Moment hierarchy for a Kitaev–Γ-type model on a three-coordinated hexagonal net, K = (−1, −1, −1), Γ = 0.5

Spins 1/2 with Pauli matrices σ = (X, Y, Z) sit on an infinite three-coordinated hexagonal net. Its 3D cell has twelve sites (A1 to A12), and A12(0,0,1) is A12 shifted by (0,0,1) cells. Each cell's 18 bonds form three symmetry classes:
class 1, K₁ = −1: x-bonds A1–A2, A5–A7, A10–A11; y-bonds A3–A6, A4–A8, A9–A12 (making dimers)
class 2, K₂ = −1: z-bonds A1–A6, A2–A3, A4–A5, A7–A8, A9–A10, A11–A12 (making dimers)
class 3, K₃ = −1: x-bonds A3–A4, A6–A9, A8–A12(0,0,1); y-bonds A1–A10(1,1,0), A2–A5(1,0,0), A7–A11(0,1,1) (making dimers)
H = Σ K σᵞᵢσᵞⱼ + Γ Σ (σᵅᵢσᵝⱼ + σᵝᵢσᵅⱼ) counts each bond once, with Γ = 0.5. Here γ is the bond's own axis, and α and β are the other two. Bound the ground-state energy per site, e.

Bounds and proved ranges are rounded outwards (lower ends down, upper ends up). Gaps and percentages come from the printed numbers.

Let k₁, k₂, k₃ be the means of ⟨σᵞσᵞ⟩ over each class and g₁, g₂, g₃ those of ⟨σᵅσᵝ + σᵝσᵅ⟩ over each class. Then e = −0.5 k₁ − 0.5 k₂ − 0.5 k₃ + 0.25 g₁ + 0.25 g₂ + 0.25 g₃. A symmetry that permutes the bonds' axes permutes X, Y and Z with them, by a rotation that includes time reversal if the permutation is odd. One bond is diagonal in Bell states, with levels 1, 1, −2, 0. Term by term, e ≥ −(3/2) × 2 = −3.0000.

Any state bounds e from above. These repeat a unit along the given cell vectors, perhaps with commuting or disjoint gates on top, so that interval arithmetic can evaluate them on the infinite lattice.
optimized unit | repeated by | e ≤
24 unentangled spins | (1,2,0) (1,0,0) (0,0,1) | −0.8928
24 spins with 36 commuting gates exp(−iθSᶻSᶻ), one a bond, in local axes | (1,2,0) (1,0,0) (0,0,1) | −1.2633
one 16-site and one 8-site cluster | (1,2,0) (1,0,0) (0,0,1) | −1.2491
one 16-site and one 8-site cluster joined by five 4-site gates | (1,2,0) (1,0,0) (0,0,1) | −1.3388

The matrix ⟨P†Q⟩ over any list of operators is positive semidefinite in every state. A ground state averaged over symmetries keeps its energy, so entries can be equated under translations and 12 point operations, and many vanish or coincide by spin symmetries and time reversal. Optimizing over the remaining entries, or moments, is a semidefinite program, whose dual certificate is verified in interval arithmetic. The list is centred on A1, with 1 included, and reach is the sum of an operator's sites' distances from the centre, in bonds. For example, with A1, A2, A6, A10(1,1,0) as sites 0 to 3, the matrix's real part includes
P \ Q | X₀ | X₁ | Y₂ | iZ₀Y₃ | iZ₀Z₁
X₀ | 1 | k₁ | ⟨X₀Y₂⟩ | k₃ | (1/2)g₁
X₁ | k₁ | 1 | ⟨X₁Y₂⟩ | 0 | (1/2)g₁
Y₂ | ⟨X₀Y₂⟩ | ⟨X₁Y₂⟩ | 1 | 0 | 0
iZ₀Y₃ | k₃ | 0 | 0 | 1 | ⟨Z₁Y₃⟩
iZ₀Z₁ | (1/2)g₁ | (1/2)g₁ | 0 | ⟨Z₁Y₃⟩ | 1

rung | operators added (how many) | moments | e ≥ | relative gap to −1.3388 | seconds
1 | X, Y, Z to reach 1 (12); H's own bond strings to reach 1 (9) | 15 | −1.6597 | 24% | <0.1
2 | X, Y, Z to reach 3 (51); H's own bond strings to reach 3 (27) | 273 | −1.6544 | 24% | <0.1
3 | other Pauli strings on bonds to reach 3 (54) | 444 | −1.5396 | 15% | <0.1
4 | products of spins two steps apart to reach 2 (72) | 990 | −1.5164 | 13% | 0.3
5 | three-spin products to reach 2 (81) | 1137 | −1.4883 | 11% | 0.6
6 | H's own bond strings to reach 5 (54); other Pauli strings on bonds to reach 5 (108); three-spin products to reach 4 (270) | 3653 | −1.4559 | 8.7% | 10
Three-spin products live on connected triples.

Starting from rung 5's −1.4883, each group of operators is either dropped or extended by one shell, and the extensions' gains were used to choose rung 6:
operators | e ≥ if dropped | next reach (how many) | moments | e ≥ if extended
X, Y, Z | −1.5238 | 4 (90) | 2123 | −1.4841
H's own bond strings | −1.4897 | 5 (54) | 1782 | −1.4842
other Pauli strings on bonds | −1.5271 | 5 (108) | 1991 | −1.4686
products of spins two steps apart | −1.5051 | 4 (180) | 3055 | −1.4834
three-spin products | −1.5164 | 3 (243) | 1725 | −1.4636
Dropping other Pauli strings on bonds costs most, 0.0388 or 26% of that rung's gap. Of the extensions that were run, that of three-spin products gains most, 0.0247 or 17% of that rung's gap.

Rung 6 raises the −3.0000 found by hand to −1.4559, with a separate certificate that isn't printed. So −1.4559 ≤ e ≤ −1.3388, which is 0.4460 to 0.5631 below the unentangled state's −0.8928. Diagonalizing 12 sites with periods (1,0,0) (0,1,0) (0,0,1) gives an uncertified −1.3325, which the upper bound rules out for the infinite lattice. Minimizing and maximizing a mean under rung 5 and e ≤ −1.3388 bounds it too.
symmetry-averaged mean | rung 6, uncertified | best trial state | proved range
k₁ | 0.508 | 0.486 | 0.058 to 0.854
k₂ | 0.479 | 0.462 | −0.033 to 0.853
k₃ | 0.555 | 0.482 | not run
g₁ | −0.631 | −0.559 | not run
g₂ | −0.889 | −0.837 | not run
g₃ | −1.220 | −1.100 | −1.782 to −0.328

At other values of Γ, rung 5 and a state with commuting gates, its repeating unit and angles chosen afresh for each row, give these bounds, beside some of the rung's uncertified means:
Γ | e ≥ | e ≤ | relative gap | g₁ | g₂ | g₃
−0.1 | −0.9650 | −0.8465 | 14% | 0.87 | 1.05 | 0.94
0.1 | −0.9510 | −0.8126 | 17% | −0.45 | −0.94 | −1.03
0.3 | −1.2123 | −1.0203 | 19% | −0.58 | −0.93 | −1.20
0.7 | −1.7706 | −1.5062 | 18% | −0.70 | −0.88 | −1.26
0.9 | −2.0568 | −1.7522 | 17% | −0.74 | −0.87 | −1.27
1.3 | −2.6377 | −2.2229 | 19% | −0.81 | −0.85 | −1.27